Ground state of 18 particles with the Yukawa repulsion exp(−2r)/r on a cone

18 identical classical particles lie on the cone z = ρ, ρ ≤ 1 (ρ is the distance from the z axis). Each of the 153 pairs adds v = exp(−2r)/r, with r the straight-line distance. Enclose the lowest energy E₀ over all configurations.

Bounds, including the cost of any other n, are rounded outwards (lower ones down, upper ones up). Gaps come from the printed bounds.

The tangent in r² at r = 1.46 gives v ≥ 0.10934 − 0.033968r² (rounded outwards). All points lie in a ball of squared radius 1, so Σ_pairs r² ≤ 324, and E₀ ≥ 5.7. A regular 18-gon at ρ = 1 has the distances 0.347, 0.684, 1, 1.286, 1.532, 1.732, 1.879, 1.97, 2. Unrounded, they give v = 1.44, 0.372, 0.135, 0.0595, 0.0305, 0.0181, 0.0124, 0.00988, 0.00916, so E₀ ≤ 37.5.

The best of 600 numerical descents (point group C1), with its particles grouped by place on the meridian, and with distances and energies from the unrounded positions:
particles | ρ | z | azimuths φ (°) | nearest r | Σv within
1 | 0 | 0 | – | 0.75 | 0
5 | 0.531 | 0.531 | 30 102 174 246 318 | 0.624 | 2.95978
12 | 1 | 1 | 0 30 60 90 120 150 180 210 240 270 300 330 | 0.51 to 0.52 | 10.76121
Pairs between rows add 1.48529 (1 with 2), 0.50153 (1 with 3), 7.77624 (2 with 3). The total, verified and rounded up, gives E₀ ≤ 23.4841.

Let K(x, x′) = Σ_m K_m(s, s′) cos m(φ − φ′), s being the place on the meridian. If each K_m is a positive semidefinite form in a few functions of s, then Σ_ij K, with i = j included, is a sum of squares. Subtracting it and sharing the one-body terms among the pairs gives E₀ ≥ 153 min [v − 2K(x, x′) + W(x) + W(x′)] with W = −K(x, x)/17. With functions adapted to the trial configuration above, a semidefinite program picks K at sampled positions, and the minimum is then bounded rigorously on small cells that cover all positions. Its dual, the relaxed optimum, is a pair distribution that no configuration need have. The table gives its (uncertified) particle count and mean z in zones cut midway between the rows above. Gaps are relative to 18a|v′(a)| = 25.3, with a = 0.516 the median nearest distance.
functions for m = 0, 1, … | relaxed optimum | lower bound | gap | seconds
4 2 1 1 | 0.69 at ≈0, 2.03 at 0.41, 15.28 at 1 | 15.52 | 31% | 5.4
5 3 2 1 1 1 | 1.01 at ≈0, 3.36 at 0.49, 13.63 at 1 | 20.11 | 13% | 6.3
6 4 4 3 3 2 1 1 1 | 1 at ≈0, 4.45 at 0.52, 12.55 at 1 | 23.106 | 1.5% | 7.3
9 6 6 5 4 4 3 3 2 2 1 1 1 | 1 at ≈0, 4.81 at 0.52, 12.19 at 1 | 23.4663 | 0.070% | 7.5
11 9 8 8 7 6 6 5 5 4 3 3 2 2 2 1 1 1 | 1 at ≈0, 4.82 at 0.52, 12.18 at 1 | 23.4692 | 0.059% | 10

A harmonic costs nothing on a thin ring where its own sum vanishes. On the trial's largest row, the unrounded angles give Σ_ij cos m(φ − φ′) = 0, 1×10⁻⁵, 2×10⁻⁷, 2×10⁻⁹, 0.005, 0, 0.01, 7×10⁻⁹, 1×10⁻⁶, 0.0003, 0, 143.94, 0, 0.0007 for m = 1 to 14. Of the best kernel's gap of 0.0149 (with shares from unrounded values), 31% is the trial's Σ_ij K, led by m = 0 (25%) and m = 5 (4%). Passing from sampled positions to whole cells loses 38%, and the rest is pairs above the minimum.

The number n of particles with z < 0.75 is 6 in the trial and 5.82 in the best kernel's relaxed optimum. Once n is fixed, pairs with two, one or no particles there can have separate minima. For n = 6 a new kernel gives 15 × 0.1658769 + 72 × 0.1550995 + 66 × 0.1488116 ≥ 23.4768. One more kernel is made for n = 0 to 5 together and one for n = 7 to 18 together (38 s in all), and each n takes the best bound from any kernel, the earlier ones included:
n | E, at least
0 to 3 | 24.7140
4 | 24.2367
5 | 23.6596
6 | 23.4768
7 | 24.0252
8 | 24.7477
9 to 18 | 25.4231
Every ground state thus has n = 6, and any other n costs at least 0.17 more. In all, 23.4768 ≤ E₀ ≤ 23.4841, a gap of 0.029% against the tangent's 70%.